Partition function of an Ising spin glass on a Möbius ladder of 4 rungs

Spins σ = ±1 on sites a to h have H = −ΣJσσ′ over 12 bonds.
J = 1: ab, bc, bf, dh, fg, gh
J = −1: ae, ah, cd, cg, de, ef
Bound ln Z at kT = 2.

Bounds are rounded outwards (lower ones down, upper ones up), and the gaps between them come from the printed numbers.

As a trial state, keep only the tree ab, bf, cg, de, dh, ef, gh. Correlations multiply along it, with t = tanh(1/2) = 0.4621, so the other bonds' J⟨σσ⟩ are: ae via bf, t³; ah via bfed, −t⁵; bc via fedhg, −t⁶; cd via gh, t³; fg via edh, t⁴. Gibbs–Bogoliubov adds (2t³ + t⁴ − t⁵ − t⁶)/T to 8 ln 2 + 7 ln cosh(1/2), so ln Z ≥ 6.492. Retuning the tree's correlations gives 6.533, with gh moving most, to 0.63.

If a random tree contains each bond with probability ρ, then H is the mean of tree models with couplings J/ρ, and convexity bounds ln Z from above. With the two trees
ae, bf, cd, cg, de, dh, ef
ab, ah, bc, de, dh, fg, gh
equally likely, ln Z ≤ 8 ln 2 + 5 ln cosh(1) + 2 ln cosh(1/2) ≤ 7.955. Over all 392 spanning trees, ρ is the effective resistance: 4/7 on ae, bf, cg, dh; 33/56 on ab, ah, bc, cd, de, ef, fg, gh. That gives 7.853.

Any n sites can hold Σρ ≤ n − 1, and within that limit the best ρ evens out |J|/ρ. The densest part is the whole graph, with Σ|J| = 12 for seven tree bonds. So ln Z ≤ 8 ln 2 + 7 ln cosh(6/7) ≤ 7.853, whatever the signs.

Splitting Z by the relative signs of some spins merges them into one, which feels the sum of their fields. Each line bounds one branch's ln Z with its own best ρ, after any constant ΣJσσ′/T among the merged spins.
a = d: field b − c − 2e; 7 ln 2 + ln cosh(1) + 4 ln cosh(7/8) + ln cosh(1/2) ≤ 6.7743
a = −d: field b + c − 2h; 7 ln 2 + ln cosh(1) + 4 ln cosh(7/8) + ln cosh(1/2) ≤ 6.7743
a = d = c: field 2b − 2e − g; −1/2 + 6 ln 2 + 4 ln cosh(1) + ln cosh(1/2) ≤ 5.5142
a = d = −c: field −2e + g; 1/2 + 6 ln 2 + ln cosh(1) + 2 ln cosh(3/4) + 2 ln cosh(1/2) ≤ 5.8495
a = −d = c: field 2b − g − 2h; 1/2 + 6 ln 2 + 4 ln cosh(1) + ln cosh(1/2) ≤ 6.5142
a = −d = −c: field g − 2h; −1/2 + 6 ln 2 + 2 ln cosh(1) + 3 ln cosh(1/2) ≤ 4.8868
a = d = c = f: field 3b − 3e; −1/2 + 5 ln 2 + 2 ln cosh(3/2) + ln cosh(1/2) ≤ 4.797
a = d = c = −f: field b − e − 2g; −1/2 + 5 ln 2 + ln cosh(1) + 3 ln cosh(1/2) ≤ 3.760
a = d = −c = f: field b − 3e + 2g; 1/2 + 5 ln 2 + ln cosh(3/2) + ln cosh(1) + 2 ln cosh(1/2) ≤ 5.496
a = d = −c = −f: field −b − e; 1/2 + 5 ln 2 + 3 ln cosh(1/2) ≤ 4.327
a = −d = c = f: field 3b − e − 2h; 1/2 + 5 ln 2 + ln cosh(3/2) + ln cosh(1) + 2 ln cosh(1/2) ≤ 5.496
a = −d = c = −f: field b + e − 2g − 2h; 1/2 + 5 ln 2 + 2 ln cosh(5/4) + 2 ln cosh(1/2) ≤ 5.478
a = −d = −c = f: field b − e + 2g − 2h; −1/2 + 5 ln 2 + 2 ln cosh(5/4) + 2 ln cosh(1/2) ≤ 4.478
a = −d = −c = −f: field −b + e − 2h; −1/2 + 5 ln 2 + ln cosh(1) + 3 ln cosh(1/2) ≤ 3.760
The table sums Z over these branches and those of further splits, giving each its own retuned tree for the lower bound. The spins are picked greedily for the upper bound, in an untimed search. Gaps are relative to ln Z − 8 ln 2, which by enumeration is 1.408.
spins merged | ln Z ≥ | ln Z ≤ | gap | time
ad | 6.792 | 7.468 | 48% | 0.04 s
adc | 6.860 | 7.246 | 27% | 0.1 s
adcf | 6.949 | 7.001 | 3.7% | 0.05 s
adcfg | 6.953 | 6.954 | 0.071% | 0.02 s

Of four rings of 4 bonds, aedh and bcgf are frustrated; of eight rings of 5 bonds, abcde, abfgh, aefgh and bcdef are frustrated. Enumeration gives the levels −8 (×6), −6 (×16), −4 (×24), −2 (×48), … and ln Z = 6.953. Bethe's choice ρ = 1 gives 6.987, which the bounds already show to be too high. At other temperatures, without branching, ln Z is bounded as follows.
T | tree ≥ | exact | reweighted ≤
8 | 5.60 | 5.64 | 5.71
4 | 5.77 | 5.92 | 6.17
1 | 9.60 | 10.17 | 12.92
1/2 | 17.40 | 17.84 | 24.71